The order of the levels of a harmonic trap with a Gaussian plug

In the continuum in three dimensions, H = −½∇² + V(r) (ħ = 1, unit mass), with V(r) = r²/2 + 5e^(−2r²). A level's label starts with its number of radial nodes plus one. In what order do the lowest levels come, and how short a proof does each step have?

Bounds are rounded outwards (lower ones down, upper ones up), and each staircase's heights away from the curve that it bounds, sometimes with an extra margin. Gaps between levels come from the printed numbers.

At a fixed energy ε, the reduced radial function obeys w″ = Qw, with Q = ℓ(ℓ + 1)/r² + 2(V − ε). By Sturm's theorem its zeros count the sector's levels below ε, and raising Q can only remove zeros. So a staircase above Q can prove that one level is below ε, and a staircase below Q that the next is above. The table lists consecutive levels from a validated integration, with the running number of states, not counting spin. It then gives the uncertified kinetic energy, the gap to the next level, between the middles of their intervals and relative to the lower one's kinetic energy, a separating ε, and the fewest steps found for the two staircases, with at most 60 each and round radii.

level | E between | states | ⟨T⟩ | gap | ε | steps
1s | 2.1302 and 2.1303 | 1 | 0.570 | 108% | 2.4 | 11 + 6
1p | 2.745 and 2.746 | 4 | 1.09 | 78% | 3.2 | 9 + 4
1d | 3.591 and 3.592 | 9 | 1.66 | 34% | 3.9 | 12 + 14
2s | 4.162 and 4.163 | 10 | 1.56 | 24% | 4.42 | 18 + 20
1f | 4.532 and 4.533 | 17 | 2.20 | 13% | 4.7 | 19 + 39
2p | 4.827 and 4.828 | 20 | 2.08 | 33% | 5.2 | 17 + 6
1g | 5.511 and 5.512 | 29 | 2.73 | 5.2% | – | none found
2d | 5.654 and 5.655 | 34 | 2.63 | 17% | 5.9 | 24 + 24
3s | 6.110 and 6.111 | 35 | 2.57 | – | – | –

Two of these pairs of staircases are written out below. On a step of height ±k², let a be k times its length. Then y = w′/w becomes k(y + k tanh a)/(k + y tanh a) for +k², and k(y − k tan a)/(k + y tan a) for −k². w starts at zero, and the last step adds a zero if it's entered with y < −k. A wall is an infinitely high step, which starts w at zero or ends the count. Each row gives the radius where a step ends, its height (proved in interval arithmetic), a, the new y and the zeros so far. The proof itself uses unrounded a and y.

For 1d < 3.9, Q = 6/r² − 7.8 + r² + 10e^(−2r²), and a staircase above Q must give at least one zero:
r | height | a | y | zeros
0.51 | wall | – | ∞ | 0
0.79 | 21.48 | 1.298 | 5.382 | 0
0.98 | 5.31 | 0.4378 | 3.227 | 0
1.15 | 0.88 | 0.1595 | 2.186 | 0
1.35 | −1.23 | 0.2218 | 1.340 | 0
1.95 | −2.41 | 0.9315 | −0.3460 | 0
2.15 | −1.87 | 0.2735 | −0.7853 | 0
2.35 | −1.19 | 0.2182 | −1.222 | 0
2.6 | −0.15 | 0.09682 | −1.817 | 0
3 | 1.87 | 0.5470 | −3.359 | 0
4 | 8.58 | 2.929 | 3.185 | 1
∞ | wall | – | – | 1

For 2s > 3.9, Q = −7.8 + r² + 10e^(−2r²), and a staircase below Q must give at most one zero:
r | height | a | y | zeros
0.45 | −0.93 | 0.4340 | 2.081 | 0
0.61 | −2.68 | 0.2619 | 1.225 | 0
0.75 | −4 | 0.2800 | 0.5523 | 0
0.89 | −4.96 | 0.3118 | −0.1532 | 0
1.8 | −5.81 | 2.193 | 2.944 | 1
2 | −4.55 | 0.4266 | 1.213 | 1
2.2 | −3.8 | 0.3899 | 0.3282 | 1
2.35 | −2.96 | 0.2581 | −0.1199 | 1
2.5 | −2.28 | 0.2265 | −0.4766 | 1
2.7 | −1.56 | 0.2498 | −0.8810 | 1
2.9 | −0.52 | 0.1442 | −1.198 | 1
3.2 | 0.6 | 0.2324 | −1.579 | 1
3.9 | 2.43 | 1.091 | −1.751 | 1
∞ | 7.4 | – | k ≈ 2.720 | 1

For 2p < 5.2, Q = 2/r² − 10.4 + r² + 10e^(−2r²), and a staircase above Q must give at least two zeros:
r | height | a | y | zeros
0.23 | wall | – | ∞ | 0
0.42 | 36.46 | 1.147 | 7.392 | 0
0.58 | 8.15 | 0.4568 | 4.088 | 0
0.72 | 0.99 | 0.1393 | 2.694 | 0
0.85 | −2.47 | 0.2043 | 1.748 | 0
0.99 | −4.55 | 0.2986 | 0.8712 | 0
1.15 | −5.97 | 0.3909 | −0.1184 | 0
1.65 | −6.85 | 1.309 | −11.87 | 0
2.25 | −4.94 | 1.334 | 0.9986 | 1
2.45 | −4.06 | 0.4030 | 0.1152 | 1
2.6 | −3.34 | 0.2741 | −0.3917 | 1
2.75 | −2.57 | 0.2405 | −0.8349 | 1
2.95 | −1.46 | 0.2417 | −1.365 | 1
3.2 | 0.04 | 0.05000 | −2.056 | 1
3.6 | 2.72 | 0.6597 | −3.952 | 1
4.5 | 9.95 | 2.839 | 3.353 | 2
∞ | wall | – | – | 2

For 1g > 5.2, Q = 20/r² − 10.4 + r² + 10e^(−2r²), and a staircase below Q must give no zeros:
r | height | a | y | zeros
1.25 | 4.4 | 2.622 | 2.120 | 0
1.6 | 0.03 | 0.06062 | 1.224 | 0
2.65 | −1.46 | 1.269 | −0.6245 | 0
3 | −0.53 | 0.2548 | −1.048 | 0
3.5 | 0.82 | 0.4528 | −1.305 | 0
∞ | 3.48 | – | k ≈ 1.865 | 0